Lattice gas on a chain with the infinite-range repulsion 36/r², altered at short range

Each site of an infinite chain holds at most one classical particle, and every pair at distance r costs V(r) = 36/r², except that V(1) = 9. Bound the least energy per site, E₀, over all configurations of density θ = 2/7, 5/11, 5/8 or 7/10.

Bounds, including those on the terms of a sum, are rounded outwards (lower ones down, upper ones up) after allowing for numerical error, so even a round value can move by one in the last place. Gaps come from the printed bounds.

Number the particles along the chain. The distance from one to its k-th successor is an integer with mean k/θ. If a potential U is convex, Jensen's inequality says that it costs least when that distance takes only the two nearest integers. Summing over k gives Hubbard's lower bound.

Here V = 9, 9, 4, 9/4, 36/25, 1, … is not convex, as its second difference is −5 at r = 2. The greatest convex U below V differs from it in U(2) = 13/2.

Another bound treats distances below R exactly, by a linear program over the frequencies of R-site windows. The positive tail can be dropped, or kept as a convex potential by extending it linearly inwards. For R = 2 the extension is 14 at r = 1, which leaves −5 for the windows. Hubbard's bound on the convex part is then added to theirs.

At θ = 2/7, k = 1 to 2 cost at least (U(3) + U(4))/2 = 3.125 and U(7) ≥ 0.73469 per particle. Each further 2 in k adds 7 to the distances, and all those terms add at least 1.16327. The sum, times θ, gives E₀ ≥ 1.4351. Particles at ⌊k/θ⌋ repeat 1001000 and have just these distances, at all of which U = V, so they are a ground state, and the same series, rounded up, gives E₀ ≤ 1.4352.

At θ = 5/11, k = 1 to 5 cost at least (4U(2) + U(3))/5 = 6, (3U(4) + 2U(5))/5 = 1.926, (2U(6) + 3U(7))/5 ≥ 0.84081, (U(8) + 4U(9))/5 ≥ 0.46805 and U(11) ≥ 0.29752 per particle. Each further 5 in k adds 11 to the distances, and all those terms add at least 1.35029. The sum, times θ, gives E₀ ≥ 4.9466. The most even pattern, 10101010100 repeated, has E ≤ 5.8558. Repeating 11001100100 does better, with E ≤ 5.0049. So Hubbard's bound leaves a gap of 1.2% of that energy. The table gives the lower bounds from windows, with their gaps.

R | tail dropped | tail kept
2 | 0 (100%) | 3.5830 (28%)
6 | 3.6763 (27%) | 4.9961 (0.18%)
8 | 3.9915 (20%) | 4.9961 (0.18%)
10 | 4.1878 (16%) | 5.0023 (0.052%)

So 5.0023 ≤ E₀ ≤ 5.0049.

At θ = 5/8, k = 1 to 5 cost at least (2U(1) + 3U(2))/5 = 7.5, (4U(3) + U(4))/5 = 3.65, (U(4) + 4U(5))/5 = 1.602, (3U(6) + 2U(7))/5 ≥ 0.8938 and U(8) = 0.5625 per particle. Each further 5 in k adds 8 to the distances, and all those terms add at least 2.5561. The sum, times θ, gives E₀ ≥ 10.477. The most even pattern, 11011010 repeated, has E ≤ 11.416. Repeating 1101101101101100 does better, with E ≤ 11.162. So Hubbard's bound leaves a gap of 6.1%.

R | tail dropped | tail kept
2 | 2.250 (80%) | 9.540 (15%)
6 | 8.516 (24%) | 11.149 (0.12%)
8 | 9.315 (17%) | 11.159 (0.027%)
10 | 9.672 (13%) | 11.159 (0.027%)

So 11.159 ≤ E₀ ≤ 11.162.

At θ = 7/10, k = 1 to 7 cost at least (4U(1) + 3U(2))/7 ≥ 7.92857, (U(2) + 6U(3))/7 ≥ 4.35714, (5U(4) + 2U(5))/7 ≥ 2.01857, (2U(5) + 5U(6))/7 ≥ 1.12571, (6U(7) + U(8))/7 ≥ 0.71009, (3U(8) + 4U(9))/7 ≥ 0.49503 and U(10) = 0.36 per particle. Each further 7 in k adds 10 to the distances, and all those terms add at least 2.35234. The sum, times θ, gives E₀ ≥ 13.543. The most even pattern, 1110110110 repeated, has E ≤ 14.544. No period of up to 18 sites does better. So Hubbard's bound leaves a gap of 6.9%.

R | tail dropped | tail kept
2 | 3.600 (75%) | 13.043 (10%)
6 | 11.300 (22%) | 14.543 (0.0069%)
8 | 12.194 (16%) | 14.543 (0.0069%)
10 | 12.644 (13%) | 14.543 (0.0069%)

So 14.543 ≤ E₀ ≤ 14.544, which meet to within rounding.

The linear programs took 0.5 s.